Ground-state bootstrap of a Kerr oscillator

A bosonic mode a has, with no cut-off on the number of quanta,
  H = 0.25a†³a³ + 0.5a†²a² − 2a†a − (a†²a + a†a²).
Bound its lowest eigenvalue E₀ on both sides.

Bounds, including derived ones, are rounded outwards (lower ones down, upper ones up). Widths and growth factors come from the printed numbers, and keep two significant digits.

Means are taken in a ground state, averaged over complex conjugation, so they are real. The equation of motion is
  [a, H] = 0.75a†²a³ + a†a² − 2a†a − a² − 2a
For y(m, n) = ⟨a†ᵐaⁿ⟩, stationarity is the recursion
  0.75(m − n) y(m + 2, n + 2) + 0.25(m − n)(3m + 3n + 1) y(m + 1, n + 1) − (m − 2n) y(m + 1, n) − (2m − n) y(m, n + 1) + 0.25(m − n)(m² + mn + n² − m − n − 8) y(m, n) + n(n − 1) y(m, n − 1) − m(m − 1) y(m − 1, n) = 0
Some of its first cases, as ⟨[O, H]⟩ = 0, are
  O = a: 0.75⟨a†²a³⟩ + ⟨a†a²⟩ − ⟨a²⟩ − 2⟨a†a⟩ − 2⟨a⟩ = 0
  O = a²: 1.5⟨a†²a⁴⟩ + 3.5⟨a†a³⟩ − 2⟨a³⟩ − 4⟨a†a²⟩ − 3⟨a²⟩ − 2⟨a⟩ = 0
  O = a†a²: 0.75⟨a†³a⁴⟩ + 2.5⟨a†²a³⟩ − 3⟨a†²a²⟩ − ⟨a†a²⟩ − 2⟨a†a⟩ = 0
  O = a³: 2.25⟨a†²a⁵⟩ + 7.5⟨a†a⁴⟩ − 3⟨a⁴⟩ − 6⟨a†a³⟩ − 1.5⟨a³⟩ − 6⟨a²⟩ = 0
No operator lowers the ground energy, so ⟨O†[H, O]⟩ ≥ 0:
  O = a: −0.75⟨a†³a³⟩ − ⟨a†²a²⟩ + 3⟨a†a²⟩ + 2⟨a†a⟩ ≥ 0
  O = a†: 0.75⟨a†³a³⟩ + 3.25⟨a†²a²⟩ − 3⟨a†a²⟩ − 4⟨a⟩ − 2 ≥ 0
  O = a†a: ⟨a†a²⟩ ≥ 0
  O = a²: −1.5⟨a†⁴a⁴⟩ − 3.5⟨a†³a³⟩ + 6⟨a†²a³⟩ + 3⟨a†²a²⟩ + 2⟨a†a²⟩ ≥ 0
  O = a†²: 1.5⟨a†⁴a⁴⟩ + 15.5⟨a†³a³⟩ − 6⟨a†²a³⟩ + 36⟨a†²a²⟩ − 30⟨a†a²⟩ + 9⟨a†a⟩ − 24⟨a⟩ − 6 ≥ 0

For a short certificate, H equals −8.4 + v†Gv, where the positive pivots of G's Gaussian elimination show that it is a sum of squares:
  v = (a†a², a†a, a, a†, 1), G = [0.25, 0, −0.128, 0, −0.908; 0, 0.506, 0.147, −0.239, −1.45; −0.128, 0.147, 0.236, 0, −0.26; 0, −0.239, 0, 0.158, 0.499; −0.908, −1.45, −0.26, 0.499, 8.242], pivots ≈ 0.25, 0.51, 0.13, 0.0074, 0.0083
So E₀ ≥ −8.4.

By themselves, squares O†O with O above degree 3 add nothing, since their leading terms can't cancel. They count in the rows that impose both ⟨O†O⟩ ≥ 0 and ⟨O†[H, O]⟩ ≥ 0. The table has the least and greatest ⟨H⟩ that the constraints allow, for all O up to a degree, from exactly checked semidefinite duals. The width between them is relative to 2.41, the best upper bound's gain over the best coherent state, whose energy is about −5.901.

constraints | free moments | lower | upper | width | seconds
squares only | 15 | −8.31188 | none | — | 0.02
both, degree 3 | 17 | −8.31188 | −8.16 | 0.063 | 0.06
both, degree 4 | 22 | −8.31135368 | −8.3113500 | 1.5×10⁻⁶ | 0.1

A trial state with 70 oscillator states gives E₀ ≤ −8.31135366. With constraints left out at degree 4, each bound's distance from the opposite end of the best interval, [−8.31135368, −8.31135366], grows by the factor in brackets:

restriction | lower | upper
O above degree 3 only annihilates | −8.31178 (×21000) | −8.227 (×23000)
O above degree 3 has at most one creation operator | −8.311451 (×4900) | −8.273 (×10000)
⟨O†[H, O]⟩ ≥ 0 only to degree 3, stationarity kept | −8.311381 (×1400) | −8.293 (×5000)
⟨O†O⟩ only to degree 3 | −8.31156 (×10000) | −8.3041 (×2000)

With ⟨H⟩ at most the trial state's energy, the constraints bound other means, beside uncertified values.

mean of | certified at degree 4 | an optimum with squares only
a†a | [3.13020, 3.13021] | 3.13
a†²a² | [7.43597, 7.43598] | 7.44
a† + a | [3.20520, 3.20521] | 3.20
a†² + a² | [3.84884, 3.84885] | 3.85

The best coherent state, rounded to a = 1.5, gives E₀ ≤ −5.871. On the Fock states |1⟩, |2⟩, |3⟩, |4⟩, |5⟩,
  H = [−2, −√2, 0, 0, 0; −√2, −3, −2√3, 0, 0; 0, −2√3, −1.5, −6, 0; 0, 0, −6, 4, −4√5; 0, 0, 0, −4√5, 15],
and the vector (0.17, 0.72, 1, 0.69, 0.27) gives E₀ ≤ −8.13. The ratio ⟨a†²a²⟩/⟨a†a⟩² is in [0.7589, 0.7590], so the number distribution is narrower than Poisson's. The variance of a + a† is in [0.8358, 0.8360], below the vacuum's 1.